Closed-form bounds for 1,6-diphenylhexatriene in the Hubbard model

The molecule is C₁₈H₁₆, with the SMILES C(=CC=Cc1ccccc1)C=Cc1ccccc1. Its 18 carbons, numbered in that order, have one π orbital each, and the 19 bonds are 1–2–…–10, 11–12–…–18, 1–11, 5–10 and 13–18. The Hamiltonian is H = −t Σ hᵢⱼ + U Σ nᵢ↑nᵢ↓, where hᵢⱼ = Σσ (c†ᵢσ cⱼσ + h.c.) hops along a bond. Here t = 1 and U = 2, so energies are in units of t.

We bracket E₀, the lowest energy of this finite lattice model with 18 π electrons, from the bond graph and its spectrum. Working figures are rounded, while bounds come from interval arithmetic.

Bounds are rounded outwards (lower ones down, upper ones up), and working figures to the nearest. Gaps and percentages come from the printed bounds, and a percentage after “at least” is rounded down.

The graph is bipartite, with the nine atoms 1, 3, 5, 7, 9, 12, 14, 16 and 18 on one sublattice and nine on the other, so by Lieb's theorem the ground state has spin 0. Its adjacency matrix A has no zero eigenvalues, and the eigenvalues are ±x, where y = x² solves y⁹ − 19y⁸ + 149y⁷ − 628y⁶ + 1556y⁵ − 2331y⁴ + 2085y³ − 1046y² + 249y − 16 = 0. So x = 2.1701, 2.1439, 1.7840, 1.4812, 1.2183, 1 (twice), 0.8584 and 0.3111. Dropping the repulsion gives E₀ ≥ −2Σx ≥ −23.935.

At half filling the repulsion equals Σ(nᵢ − 1)². Give each atom all of its repulsion and half of each hop. Its d neighbours act as one orbital with hopping √d/2, so that star's lowest energy is 0.5 − √(0.25 + d). With 16 of degree 2 and two of degree 3, E₀ ≥ −16×1.0000 − 2×1.3028 = −18.6056.

Langer and Mattis's bound splits H − 9 by spin, into two copies of Tσ + 0.5Σsᵢ(nᵢσ − ½), where Tσ is one spin's hopping and sᵢ = 2nᵢ,−σ − 1 = ±1 is conserved. With s the diagonal matrix of those signs, each is at least −½tr√(A² + 0.25 − 0.5(As + sA)). Changing sign on one sublattice reverses only the last term, so by concavity it can be dropped:
E₀ ≥ 9 − tr√(A² + 0.25) ≈ 9 − 2(2.2270 + 2.2014 + 1.8527 + 1.5633 + 1.3169 + 2×1.1180 + 0.9934 + 0.5889) = −16.9592, and the certified bound is E₀ ≥ −16.960.

Counting closed walks avoids the eigenvalues. From tr A² = 38, Jensen's inequality gives E₀ ≥ 9 − 18√(19/9 + 0.25) ≥ −18.659. The graph has 19 bonds, 22 two-bond paths, 25 three-bond paths, two three-armed stars and two 6-cycles, so tr A⁴ = 2×19 + 4×22 = 126 and tr A⁶ = 2×19 + 12×22 + 6×25 + 12×2 + 12×2 = 500. The Gauss rule with these moments of y = x² has nodes at the roots of 206y² − 1053y + 781, 0.9002 and 4.2114, with weights 11.4175 and 6.5825. It can only overestimate √(y + 0.25), whose fourth derivative is negative, so E₀ ≥ −17.149, which recovers 89% of the 1.699 that Jensen lost.

For upper bounds, let the two spins fill the negative levels of −A with opposite staggered potentials ±Δ. At Δ = 0.1, with ω = √(x² + Δ²), each eigenvalue ±x contributes −x²/ω to the hopping energy and Δ/ω to the total staggered moment.

x | eigenvalues | ω | x²/ω | Δ/ω
2.1701 | 2 | 2.1724 | 2.1678 | 0.0460
2.1439 | 2 | 2.1462 | 2.1416 | 0.0466
1.7840 | 2 | 1.7868 | 1.7812 | 0.0560
1.4812 | 2 | 1.4846 | 1.4778 | 0.0674
1.2183 | 2 | 1.2224 | 1.2142 | 0.0818
1.0000 | 4 | 1.0050 | 0.9950 | 0.0995
0.8584 | 2 | 0.8642 | 0.8526 | 0.1157
0.3111 | 2 | 0.3268 | 0.2962 | 0.3060

The hopping energy is −23.8428, and the moment per atom is m = 0.10206. Each atom's double occupancy is (1 − mᵢ²)/4, and uneven moments only lower the total, so this spin-density wave's repulsion is at most 9(1 − m²) ≈ 8.9063, and E₀ ≤ −14.936. A self-consistent unrestricted determinant reaches −14.962, with |n↑ − n↓| = 0.36 (4, 12), 0.32 (1, 2), 0.26 (3, 11), 0.15 (6, 10, 14, 18), 0.14 (8, 16), 0.11 (5, 13) and 0.10 (7, 9, 15, 17) on the atoms in brackets.

The free determinant Φ can also be mixed with Σ(nᵢ↑ − ½)(nᵢ↓ − ½)Φ. Φ's bond orders pᵢⱼ = (sign A)ᵢⱼ are 0.741 (1–2), 0.532 (1–11), 0.768 (3–4), 0.449 (4–5), 0.594 (5–6), 0.683 (6–7) and 0.655 (7–8) up to symmetry. Before rounding, they have Σp⁴ = 3.4345 over all pairs and Σp³ = 5.0310 over bonds. By Wick's theorem the new state has norm² v = (18 + 2×3.4345)/16 = 1.5543, and lies (23.9340 + 2×5.0310)/(4v) = 5.4681 above Φ. This two-state mixture has about −14.9340 + 2.73405 − √(2.73405² + 4v), and gives E₀ ≤ −15.900.

With the two-state mixture, −16.960 ≤ E₀ ≤ −15.900, a gap of 6.7% of that state's binding energy from separate atoms. A matrix-product state of bond dimension 200 reaches −16.189, so at least 27% of that gap is on the upper side. Redoing the closed-form constructions at other U, with Δ retuned (to 0, the free determinant, for U ≤ 1), gives:

U | E₀ ≥ | ≤ spin-density wave | ≤ two-state mixture | gap to the best of these
0.5 | −21.829 | −21.684 | −21.754 | 0.34%
1 | −19.990 | −19.434 | −19.704 | 1.5%
4 | −12.715 | −8.858 | −8.887 | 43%
8 | −8.133 | −4.662 | 4.459 | 74%
16 | −4.531 | −2.363 | 30.667 | 92%